The vertical singlet–triplet gap of methyl nitrate, by partitioning

Methyl nitrate, CH₃NO₃, has the SMILES CO[N+](=O)[O-], whose order numbers its heavy atoms. The conformer taken has these (x, y, z) in Å and their images under x → −x: C1 (0, 0.08, 1.04), O2 (0, 0.81, −0.20), N3 (0, −0.03, −1.34), O4 (0, −1.23, −1.16), O5 (0, 0.60, −2.38), H on C1 (−0.90, −0.54, 1.13), H on C1 (0, 0.86, 1.79). Ĥ is the Coulomb Hamiltonian of 30 electrons (10 more are frozen) in 16 orbitals: 6a′² 7a′² 8a′² 9a′² 10a′² 11a′² 1a″² 12a′² 13a′² 2a″² 14a′² 15a′² 3a″² 16a′² 4a″² of Hartree–Fock (RHF) in cc-pVDZ, and the lowest of the 8 virtual combinations closest to the STO-3G space. Its rounded integrals define a finite-basis problem, not the continuum one. Energies are in mEh, with totals counted from E(RHF) = −318.491 Eh. The Fock levels are 6a′ −1665 (44% on N3), 7a′ −1445, 8a′ −1432 (60% on O2), 9a′ −1022 (32% on C1), 10a′ −886 (26% on O4), 11a′ −803 (26% on O4), 1a″ −778 (45% on N3), 12a′ −762 (39% on O5), 13a′ −655 (37% on O2), 2a″ −651 (36% on C1), 14a′ −591 (33% on C1), 15a′ −523 (49% on O4), 3a″ −519 (52% on O2), 16a′ −512 (64% on O5), 4a″ −477 (54% on O5) and 5a″ 135 (47% on N3). Percentages are uncertified weights of orbitals on atoms and, below, of vectors in excitations i → a of the RHF determinant (only the largest are listed). The active orbitals are then relaxed to minimize the mean energy of the two states below (CASSCF), and keep their names.

Bound G = E(triplet) − E(singlet) between the lowest states of each spin in these orbitals (labels in Cs), from growing sets of perturbatively selected configurations. Bounds are rounded outwards. Widths are taken from the printed bounds; other table entries, intermediate steps and diagnostics use unrounded values.

As an exception, the bounds on G come from the printed bounds on the two energies. The Ritz bound U is rounded up.

Each set starts from the heaviest configuration in its spin's lowest state, as found by an untimed diagonalization. The kept configurations give a Ritz bound U, with residual r. Replacing Ĥ's block among the others by anything smaller gives a lower bound, as a small Schur complement. Two choices are a flat floor q, and a scaled diagonal U + κ(D − U), with D each configuration's mean energy. The best q and κ are found from that whole block, and proved by Cholesky factorizations. For small r, the scaled bound is usually about U − e₂/κ, where e₂ = Σr²/(D − U) is the second-order correction.

The singlet (81 ¹A′ states) starts from RHF's occupations. Its largest second-order terms are 30.9 (4a″² → 5a″²), 8.39 (1a″² → 5a″²) and 3.92 (1a″ → 5a″). With a residual norm of 215.27 and q = 311, the flat bound is 166.62 − √(144.38² + 215.27²) ≈ −92.6.
kept | ms | U | ‖r‖ | q | flat bound | e₂ | κ | scaled bound | state that limits κ
1 | 4 | 22.3 | 215 | 311 | −92.6 | 57.8 | 0.45 | −76.2 | 33% 16a′² → 5a″²
3 | 2 | −12.2 | 134 | 311 | −61.0 | 22.2 | 0.47 | −56.4 | 32% 16a′² → 5a″²
6 | 2 | −27.3 | 95.3 | 315 | −53.9 | 8.83 | 0.48 | −45.7 | 32% 16a′² → 5a″²
12 | 2 | −33.8 | 55.3 | 326 | −44.3 | 2.06 | 0.49 | −38.6 | 32% 16a′² → 5a″²
22 | 2 | −35.52 | 31.2 | 436 | −37.95 | 0.521 | 0.58 | −36.52 | 17% 15a′ 16a′ → 5a″²
36 | 3 | −36.019 | 9.00 | 477 | −36.190 | 0.0466 | 0.59 | −36.102 | 16% 13a′ 15a′ → 5a″²
With 22 kept, the scaled bound is 0.45 under the uncertified −36.068, and the flat one 1.9. Plain U − e₂ is no bound: with 1 kept it gives −35.5, above that −36.068.

The triplet (65 ³A′ states) starts from 4a″ → 5a″. Its largest second-order terms are 11.1 (3a″ → 5a″), 3.36 (1a″ 4a″ → 5a″²) and 2.66 (2a″ 4a″ → 5a″²). With a residual norm of 92.85 and q = 309, the flat bound is 217.53 − √(91.47² + 92.85²) ≈ 87.1.
kept | ms | U | ‖r‖ | q | flat bound | e₂ | κ | scaled bound | state that limits κ
1 | 2 | 126.1 | 92.9 | 309 | 87.1 | 21.7 | 0.50 | 90.2 | 54% 15a′ 16a′ → 5a″²
3 | 2 | 112.0 | 68.5 | 322 | 89.9 | 7.65 | 0.51 | 96.8 | 53% 15a′ 16a′ → 5a″²
5 | 2 | 104.2 | 31.4 | 322 | 99.6 | 1.11 | 0.52 | 102.0 | 52% 15a′ 16a′ → 5a″²
11 | 2 | 102.92 | 10.9 | 322 | 102.36 | 0.0734 | 0.52 | 102.77 | 52% 15a′ 16a′ → 5a″²
18 | 2 | 102.856 | 3.78 | 351 | 102.794 | 0.0107 | 0.57 | 102.835 | 29% 15a′ 16a′ → 5a″²
29 | 2 | 102.849 | 2.65 | 539 | 102.830 | 0.00441 | 0.60 | 102.839 | 32% 12a′ 16a′ → 5a″²
Plain U − e₂ is no bound: with 1 kept it gives 104.4, above the uncertified 102.843. Ignoring the signs outside the kept 18, as Gershgorin's discs do, would cut κ from 0.57 to 0.12.

Factorizations show that no other symmetry of either spin in this space falls below its bound. Row by row, with the better lower bound, G lies in [67.9, 202.3], [109.0, 168.4], [129.3, 149.9], [136.57, 141.52], [138.355, 139.376] and [138.858, 138.951]. The last is [3.7785, 3.7811] eV, with a width of 0.067% of the uncertified |G| = 138.9 mEh. In this space the singlet is lower, as row 1 is the first to show.

Varying O2–N3 (moving its two sides rigidly), with new orbitals and about 45% kept:
O2–N3 | singlet | energy | triplet | energy | G
1.20 Å | ¹A′, 92% RHF's occupations | [−16.64, −16.49] | ³A′, 96% 4a″ → 5a″ | [143.585, 143.597] | [160.075, 160.237]
1.42 Å | ¹A′, 91% RHF's occupations | [−36.102, −36.019] | ³A′, 93% 4a″ → 5a″ | [102.839, 102.849] | [138.858, 138.951]
1.70 Å | ¹A′, 90% RHF's occupations | [8.992, 9.048] | ³A′, 89% 4a″ → 5a″ | [142.339, 142.342] | [133.291, 133.350]

So G falls at each step from 1.20 Å to 1.70 Å.